Kerr modes with pair creation on a star with three arms

The a are boson annihilation operators, with no limit on the numbers n = a†a. Enclose the lowest eigenvalue E₀ of
  (a) H = −8a₁†a₁ − 2a₂†a₂ − 2a₃†a₃ + 4a₄†a₄ + a₁†²a₁² + a₂†²a₂² + a₃†²a₃² + a₄†²a₄² − (3a₁ + 4a₂ + 3a₃ + 3a₄ + 6a₁a₂ + 2a₁a₃ + 6a₁a₄ + h.c.)
  (b) H = −2a₂†a₂ − 2a₃†a₃ − 2a₄†a₄ + a₁†²a₁² + a₂†²a₂² + a₃†²a₃² + a₄†²a₄² − (2a₁ + 4a₂ + 4a₃ + 4a₄ + 6a₁a₂ + 6a₁a₃ + 6a₁a₄ + h.c.)
  (c) H = −4a₁†a₁ − 4a₂†a₂ − 4a₃†a₃ − 4a₄†a₄ + 3a₁†²a₁² + a₂†²a₂² + a₃†²a₃² + a₄†²a₄² − (3a₁ + 3a₂ + 3a₃ + 3a₄ + a₁a₂ + a₁a₃ + a₁a₄ + h.c.)
  (d) H = 2a₁†a₁ − 8a₂†a₂ − 8a₃†a₃ − 8a₄†a₄ + 2a₁†²a₁² + a₂†²a₂² + a₃†²a₃² + a₄†²a₄² − (4a₂ + 4a₃ + 4a₄ + 3a₁a₂ + 3a₁a₃ + 3a₁a₄ + h.c.)

Bounds are rounded outwards (lower ones down, upper ones up). Percentages come from the rounded numbers as printed.

(a) With |A|² = A†A, put each term that changes the n's into a square:
  (3/10)|4a₁ − 5a₂†|² = 15/2 + (24/5)a₁†a₁ + (15/2)a₂†a₂ − (6a₁a₂ + h.c.)
  (1/3)|2a₁ − 3a₃†|² = 3 + (4/3)a₁†a₁ + 3a₃†a₃ − (2a₁a₃ + h.c.)
  |2a₁ − 3a₄†|² = 9 + 4a₁†a₁ + 9a₄†a₄ − (6a₁a₄ + h.c.)
  |−3 + a₁|² = 9 + a₁†a₁ − (3a₁ + h.c.)
  (2/5)|−5 + 2a₂|² = 10 + (8/5)a₂†a₂ − (4a₂ + h.c.)
  (3/2)|−2 + a₃|² = 6 + (3/2)a₃†a₃ − (3a₃ + h.c.)
  (3/2)|−2 + a₄|² = 6 + (3/2)a₄†a₄ − (3a₄ + h.c.)
Since a†²a² = n(n − 1), what is left is −101/2 and a function of each whole number n:
  n₁(n₁ − 1) − (287/15)n₁ ≥ −304/3, at n₁ = 10
  n₂(n₂ − 1) − (111/10)n₂ ≥ −183/5, at n₂ = 6
  n₃(n₃ − 1) − (13/2)n₃ ≥ −14, at n₃ = 4
  n₄(n₄ − 1) − (13/2)n₄ ≥ −14, at n₄ = 4
The squares are nonnegative, so adding all this gives E₀ ≥ −6493/30 ≥ −216.4334.

For an upper bound, take coherent states with α = (3, 2.5, 2, 2), which replace each a and a† by its α. Then ⟨H⟩ = −8·9 − 2·6.25 − 2·4 + 4·4 + 81 + 39.0625 + 16 + 16 − 6·3 − 8·2.5 − 6·2 − 6·2 − 12·7.5 − 4·6 − 12·6 = −172.4375.

Hence −216.4334 ≤ E₀ ≤ −172.4375, a gap of 26% of the trial energy's depth below the vacuum (at 0).

(b) Take
  6|a₁ − a₂†|² = 6 + 6a₁†a₁ + 6a₂†a₂ − (6a₁a₂ + h.c.)
  6|a₁ − a₃†|² = 6 + 6a₁†a₁ + 6a₃†a₃ − (6a₁a₃ + h.c.)
  (3/10)|4a₁ − 5a₄†|² = 15/2 + (24/5)a₁†a₁ + (15/2)a₄†a₄ − (6a₁a₄ + h.c.)
  (2/3)|−3 + a₁|² = 6 + (2/3)a₁†a₁ − (2a₁ + h.c.)
  2|−2 + a₂|² = 8 + 2a₂†a₂ − (4a₂ + h.c.)
  2|−2 + a₃|² = 8 + 2a₃†a₃ − (4a₃ + h.c.)
  (2/5)|−5 + 2a₄|² = 10 + (8/5)a₄†a₄ − (4a₄ + h.c.)
What is left is −103/2 and
  n₁(n₁ − 1) − (262/15)n₁ ≥ −426/5, at n₁ = 9
  n₂(n₂ − 1) − 10n₂ ≥ −30, at n₂ = 5
  n₃(n₃ − 1) − 10n₃ ≥ −30, at n₃ = 5
  n₄(n₄ − 1) − (111/10)n₄ ≥ −183/5, at n₄ = 6
So E₀ ≥ −2333/10 = −233.3.

For an upper bound, take coherent states with α = (2.8, 2.4, 2.4, 2.4). Then ⟨H⟩ = −2·5.76 − 2·5.76 − 2·5.76 + 61.4656 + 33.1776 + 33.1776 + 33.1776 − 4·2.8 − 8·2.4 − 8·2.4 − 8·2.4 − 12·6.72 − 12·6.72 − 12·6.72 = −184.2816.

Hence −233.3 ≤ E₀ ≤ −184.2816, a gap of 27% of the trial energy's depth below the vacuum (at 0).

(c) Take
  (1/6)|3a₁ − 2a₂†|² = 2/3 + (3/2)a₁†a₁ + (2/3)a₂†a₂ − (a₁a₂ + h.c.)
  (1/6)|3a₁ − 2a₃†|² = 2/3 + (3/2)a₁†a₁ + (2/3)a₃†a₃ − (a₁a₃ + h.c.)
  (1/6)|3a₁ − 2a₄†|² = 2/3 + (3/2)a₁†a₁ + (2/3)a₄†a₄ − (a₁a₄ + h.c.)
  (1/2)|−3 + 2a₁|² = 9/2 + 2a₁†a₁ − (3a₁ + h.c.)
  (3/2)|−2 + a₂|² = 6 + (3/2)a₂†a₂ − (3a₂ + h.c.)
  (3/2)|−2 + a₃|² = 6 + (3/2)a₃†a₃ − (3a₃ + h.c.)
  (3/2)|−2 + a₄|² = 6 + (3/2)a₄†a₄ − (3a₄ + h.c.)
What is left is −49/2 and
  3n₁(n₁ − 1) − (21/2)n₁ ≥ −15, at n₁ = 2
  n₂(n₂ − 1) − (37/6)n₂ ≥ −38/3, at n₂ = 4
  n₃(n₃ − 1) − (37/6)n₃ ≥ −38/3, at n₃ = 4
  n₄(n₄ − 1) − (37/6)n₄ ≥ −38/3, at n₄ = 4
So E₀ ≥ −155/2 = −77.5.

For an upper bound, take coherent states with α = (1.4, 1.8, 1.8, 1.8). Then ⟨H⟩ = −4·1.96 − 4·3.24 − 4·3.24 − 4·3.24 + 3·3.8416 + 10.4976 + 10.4976 + 10.4976 − 6·1.4 − 6·1.8 − 6·1.8 − 6·1.8 − 2·2.52 − 2·2.52 − 2·2.52 = −59.6224.

Hence −77.5 ≤ E₀ ≤ −59.6224, a gap of 30% of the trial energy's depth below the vacuum (at 0).

(d) Take
  (1/2)|3a₁ − 2a₂†|² = 2 + (9/2)a₁†a₁ + 2a₂†a₂ − (3a₁a₂ + h.c.)
  (1/2)|3a₁ − 2a₃†|² = 2 + (9/2)a₁†a₁ + 2a₃†a₃ − (3a₁a₃ + h.c.)
  (1/2)|3a₁ − 2a₄†|² = 2 + (9/2)a₁†a₁ + 2a₄†a₄ − (3a₁a₄ + h.c.)
  (2/5)|−5 + 2a₂|² = 10 + (8/5)a₂†a₂ − (4a₂ + h.c.)
  (2/5)|−5 + 2a₃|² = 10 + (8/5)a₃†a₃ − (4a₃ + h.c.)
  (2/5)|−5 + 2a₄|² = 10 + (8/5)a₄†a₄ − (4a₄ + h.c.)
What is left is −36 and
  2n₁(n₁ − 1) − (23/2)n₁ ≥ −45/2, at n₁ = 3
  n₂(n₂ − 1) − (58/5)n₂ ≥ −198/5, at n₂ = 6
  n₃(n₃ − 1) − (58/5)n₃ ≥ −198/5, at n₃ = 6
  n₄(n₄ − 1) − (58/5)n₄ ≥ −198/5, at n₄ = 6
So E₀ ≥ −1773/10 = −177.3.

For an upper bound, take coherent states with α = (1.5, 2.5, 2.5, 2.5). Then ⟨H⟩ = 2·2.25 − 8·6.25 − 8·6.25 − 8·6.25 + 2·5.0625 + 39.0625 + 39.0625 + 39.0625 − 8·2.5 − 8·2.5 − 8·2.5 − 6·3.75 − 6·3.75 − 6·3.75 = −145.6875.

Hence −177.3 ≤ E₀ ≤ −145.6875, a gap of 22% of the trial energy's depth below the vacuum (at 0).